Sums of squares for the gap of a 4-state chain with a matrix-product ground state

On an infinite chain with the states |0⟩, |1⟩, |2⟩, |3⟩, Ω has amplitudes ⋯A(s₁)A(s₂)⋯, where
A(0) = [[0,0], [0,1]]
A(1) = [[1,0], [−1,1]]
A(2) = [[1,1], [0,−1]]
A(3) = [[0,0], [1,0]]
In H = Σhᵢ, each h projects 2 adjacent sites on the kernel of their density matrix in Ω. Bound the bulk gap Δ.

All bounds are rounded outwards (lower ones down, upper ones up). The percentage width comes from the printed bounds.

The entries of A(s₁)A(s₂) give the 2-site states that occur in Ω:
(1,1): |11⟩ + |12⟩ + |22⟩ + |23⟩
(1,2): |12⟩ + |20⟩ + |21⟩
(2,1): −|01⟩ + |03⟩ − 2|11⟩ − |12⟩ + |13⟩ + |21⟩ − |23⟩ + |31⟩ + |32⟩
(2,2): |00⟩ + |01⟩ − |02⟩ + |10⟩ + |11⟩ − 2|12⟩ − |20⟩ − |21⟩ + |22⟩ + |32⟩
They span 4 of 16 dimensions. Products of length 1 span all 2×2 matrices and 2 sites have exactly 4 zero-energy states. So on any longer stretch those differ only by their end indices, and Ω is the infinite chain's only one. The range of h, split into the parts P that it does not mix, is the orthogonal complement, spanned by these vectors:
P₁: |30⟩
P₂: |33⟩
P₃: |00⟩ + |02⟩; |02⟩ + |10⟩; |03⟩ − |13⟩; |03⟩ − |31⟩; |00⟩ − |01⟩ − |03⟩; |02⟩ − |03⟩ + |32⟩; |03⟩ + |20⟩ − |21⟩; |00⟩ − |03⟩ − |11⟩ + |23⟩; |02⟩ − |03⟩ + |22⟩ − |23⟩; |02⟩ − |12⟩ + |20⟩ + |23⟩

The transfer map E(X) = ΣA(s)XA(s)ᵀ is [[2,1,1,1], [−1,0,0,−1], [−1,0,0,−1], [2,−1,−1,3]] on X₁₁,X₁₂,X₂₁,X₂₂. From x²(x − 1)(x − 4) = 0 its top eigenvalue is λ = 4, with left eigenvector L = diag(1, 1) and right R = [[2,−3], [−3,10]]. The next in modulus is 1, so the correlation length is 0.721.

One site has density matrix [[10,13,−10,−3], [13,20,−14,−5], [−10,−14,16,3], [−3,−5,3,2]]/48. A single mode Σₓe^(ikx)(Oₓ − ⟨O⟩)Ω is orthogonal to Ω, so Δ is at most its energy f/S, where f and S are the Fourier sums over all x of ⟨O₀†HOₓ⟩ and of the connected Cₓ = ⟨O₀†Oₓ⟩. The 9 best distinct bounds from the |s⟩⟨t|, with k the best multiple of π/2 or π/3 for each O:
O | ⟨O⟩ | C₀, C₁, C₂ | f | k | S | Δ ≤
|0⟩⟨2| | −5/24 | 167/576, 5/576, 11/2304 | 0.442 − 0.0103 cos k | 0 | 553/1728 | 1.35
|1⟩⟨0| | 13/48 | 311/2304, −13/2304, −1/576 | 0.199 − 0.0198 cos k | π/3 | 659/4992 | 1.44
|1⟩⟨1| | 5/12 | 35/144, −1/144, −1/576 | 0.351 − 0.00700 cos k | π | 61/240 | 1.41
|1⟩⟨2| | −7/24 | 143/576, 35/576, 1/72 | 0.2914 + (305/7212) cos k | 0 | 703/1728 | 0.821
|1⟩⟨3| | −5/48 | 71/2304, −1/2304, −1/2304 | 0.0375 + (73/28848) cos k | π | 119/3840 | 1.13
|2⟩⟨0| | −5/24 | 95/576, 5/576, 11/2304 | 0.15304 + 0.012549 cos k | 0 | 337/1728 | 0.850
|2⟩⟨1| | −7/24 | 191/576, 35/576, 1/72 | 0.319 + (743/9616) cos k | 0 | 847/1728 | 0.809
|2⟩⟨2| | 1/3 | 2/9, −7/144, 1/288 | 0.1829 − 0.04028 cos k | π | 13/40 | 0.687
|2⟩⟨3| | 1/16 | 29/768, 1/768, 0 | 0.0442 + (61/19232) cos k | π | 9/256 | 1.17
Optimizing a plane wave of one tensor B that replaces the A's on 1, 2, 3, 4 sites (12, 48, 192, 768 parameters, 3 s) gives Δ ≤ 0.202, 0.199, 0.198, 0.198 at k = 0.

Lower bounds. Let εₘ be the least nonzero level of m consecutive terms with open ends. Terms more than 1 apart commute, so their products are ≥ 0, and ‖h‖ ≤ 1. Squaring the block and adding its translates, as Knabe did, then gives Δ ≥ (mεₘ − 1)/(m − 1), which no length below makes positive. More flexibly, a semidefinite program makes Σᵢⱼhᵢhⱼ/(m − |i − j|) − γΣhᵢ/m + Y⊗1 − 1⊗Y ≥ 0 on the block, where Y acts on the excited states of m − 1 terms, within each class of strings that they connect. Over all translates Y cancels and only distant products are missing, so H² ≥ γH and Δ ≥ γ.
m | largest matrix | εₘ ≥ | unknowns in Y | γ | seconds
2 | 62 | 0.2295 | 57 | 0.109 | 0.07
3 | 254 | 0.1789 | 1713 | 0.179 | 4

What mattered at m = 3. Each version of that inequality is limited by a worst block state (uncertified), whose products at distance 0, 1, … add up to about the best γ, in units of its energy. With Y = 0 it has 28, 50, 22% of its energy on successive terms, whereas Y forces equal shares.
version | % of its energy in the leading parts of h | products by distance | γ
Y = 0 | P₃: 84, P₂: 11, P₁: 5 | 1.000, −1.233, 0.008 | none
no products beyond distance 1 | P₃: 84, P₂: 9, P₁: 7 | 1.000, −0.871 | 0.128
full | P₃: 79, P₁: 14, P₂: 7 | 1.000, −0.839, 0.018 | 0.179
The best trial state puts 17, 5, 78% of its energy in P₁, P₂, P₃.

So 0.179 ≤ Δ ≤ 0.198, a width of 9.6% of the upper bound. A ring of 7 sites has gap 0.196 (uncertified).